Sturmian bounds for H₉⁸⁺ as a centred tetrahedron with a larger concentric inverted tetrahedron

Nucleus 1 (charge 1) is at the origin; nuclei 2–5 (charge 1) are 1.6 from the origin along (1,1,1), (1,−1,−1), (−1,1,−1) and (−1,−1,1); nuclei 6–9 (charge 1) are 2.4 from the origin along (−1,−1,−1), (−1,1,1), (1,−1,1) and (1,1,−1). They are held fixed. An electron in ℝ³, at distances r₁, …, r₉ from them, has H = −½Δ − 1/r₁ − … − 1/r₉ in atomic units. We enclose its ground energy E.

Bounds are rounded outwards (lower ones down, upper ones up), and the ratios Mv/v up for E's lower bound and down for its upper one. Gaps and percentages of −E come from the printed bounds.

The point group Td makes the sites within {2–5} and {6–9} equivalent. The table gives the distances Rᵢⱼ, the potential of the other charges Zⱼ, and ⟨H⟩ (rounded up) in each nucleus's own 1s orbital. Distances, overlaps and matrices are shown rounded, but used unrounded.
site | to 1 | to 2–5 | to 6–9 | Σ Zⱼ/Rᵢⱼ | 1s energy
1 | – | 1.6 (×4) | 2.4 (×4) | 4.17 | −4.35
2 | 1.6 | 2.61 (×3) | 2.4 (×3), 4 | 3.27 | −3.64
6 | 2.4 | 2.4 (×3), 4 | 3.92 (×3) | 2.68 | −3.13
Site 1 gives E ≤ −4.35, and merging all 9 units of charge gives E ≥ −40.5.

In the inner product of −½Δ + k²/2, k/rᵢ = Σₙ Pᵢₙ/n, where Pᵢₙ projects on the n² Sturmians of shell n about site i (hydrogen orbitals, all with exponent k). So H ≥ −k²/2 exactly when K = Σ ZᵢPᵢₙ/n is at most k (Birman–Schwinger). Past shell N, replacing 1/n by 1/(N+1) raises K and gives a lower bound on E, while replacing it by 0 gives an upper bound. As Σₙ Pᵢₙ = 1, either leaves a finite matrix.

For N = 1, K ≤ 4.5 + ½Σ ZᵢPᵢ₁, and that sum's nonzero eigenvalues are those of Mᵢⱼ = S(Rᵢⱼ)Zⱼ, with the overlap S(R) = (1+kR)e^(−kR). For a positive v, the top one lies between the least and greatest (Mv)ᵢ/vᵢ (Collatz–Wielandt). At k = 5.1, S(1.6) = 0.0026 and the rest are under 0.0005. With v = 1 the greatest ratio is 1.011. So K ≤ 4.5 + 1.011/2 ≤ 5.1, and E ≥ −13.005.
For the upper bound, K ≥ Σ ZᵢPᵢ₁. At k = 1.7, S(1.6) = 0.245, S(2.4) = 0.086, S(2.61) = 0.064, S(3.92) = 0.0098 and S(4) = 0.0087. Here are M, with its columns summed over equivalent sites, and a v:
M | 1 | 2–5 | 6–9 | v | Mv/v
1 | 1 | 0.980 | 0.344 | 8 | 1.741
2 | 0.245 | 1.192 | 0.266 | 5 | 1.744
6 | 0.086 | 0.266 | 1.029 | 3 | 1.702
So K reaches 1.702 ≥ 1.7, and E ≤ −1.445.

More shells, with k tuned, give these bounds in interval arithmetic. Only functions invariant under Td are needed, as the ground state is positive.
N | functions | tail 9/(N+1) | lower | upper | gap/(−E) | time
1 | 3 | 9/2 | −12.6 | −1.4 | 246% | 30 ms
2 | 8 | 3 | −6.85 | −2.35 | 99% | 30 ms
3 | 15 | 9/4 | −5.10 | −3.21 | 41% | 20 ms
4 | 27 | 9/5 | −4.69 | −3.90 | 17% | 20 ms
6 | 65 | 9/7 | −4.584 | −4.507 | 1.7% | 30 ms
8 | 128 | 1 | −4.571 | −4.548 | 0.50% | 40 ms
12 | 350 | 9/13 | −4.5648 | −4.5582 | 0.14% | 0.2 s
16 | 743 | 9/17 | −4.5635 | −4.5607 | 0.061% | 0.8 s
20 | 1354 | 3/7 | −4.5631 | −4.5615 | 0.035% | 2.9 s
From N = 12 to 20 the gap falls like N^−2.8. The upper bound passes site 1's −4.35 by N = 6. An uncertified Ritz calculation in 387 Gaussians gives −4.5624.

A cut only misprices the weight beyond it. Here, uncertified, are the N = 20 trial state's weights ⟨Pᵢₙ⟩ in percent, the Gaussians' ⟨1/rᵢ⟩ = −∂E/∂Zᵢ, and the same derivative of the N = 2 lower bound.
site | n=1 | 2 | 3 | 4 | 5 | 6 | 7 | n>7 | ⟨1/rᵢ⟩ | at N=2
1 | 44.4 | 38.8 | 13.7 | 2.2 | 0.4 | 0.2 | 0.1 | 0.2 | 1.23 | 2.44
2 | 5.4 | 16.4 | 32.2 | 31.8 | 11.6 | 1.0 | 0.4 | 1.2 | 0.624 | 1.46
6 | 0.5 | 2.9 | 12.2 | 28.8 | 33.3 | 16.2 | 3.2 | 2.9 | 0.415 | 1.18
So ⟨−½Δ⟩ ≈ −4.562 + 1.23 + 4×0.624 + 4×0.415 ≈ 0.82. Cutting only some sites from 16 shells to 2 drops the lower bound from −4.564 to −5.590 for {6–9} (22% of −E), −4.989 for {2–5} (9.3%) and −4.571 for {1} (0.15%).

Multiplying every length by t, at N = 16, with the nuclear repulsion U ≥ 13.99/t:
t | E | gap/(−E) | E + U at least
0.25 | [−13.1628, −13.1612] | 0.012% | 42.7
0.5 | [−7.9378, −7.9360] | 0.023% | 20.0
0.75 | [−5.7642, −5.7619] | 0.040% | 12.8
1 | [−4.5635, −4.5607] | 0.061% | 9.42
1.25 | [−3.8002, −3.7966] | 0.095% | 7.39
1.5 | [−3.2722, −3.2675] | 0.14% | 6.05
2 | [−2.5918, −2.5836] | 0.32% | 4.40
E rises with t (Lieb–Simon), so each row's lower bound holds out to the next, starting from −40.5 at t = 0. That keeps E + U above hydrogen's −0.5 for all t ≤ 2.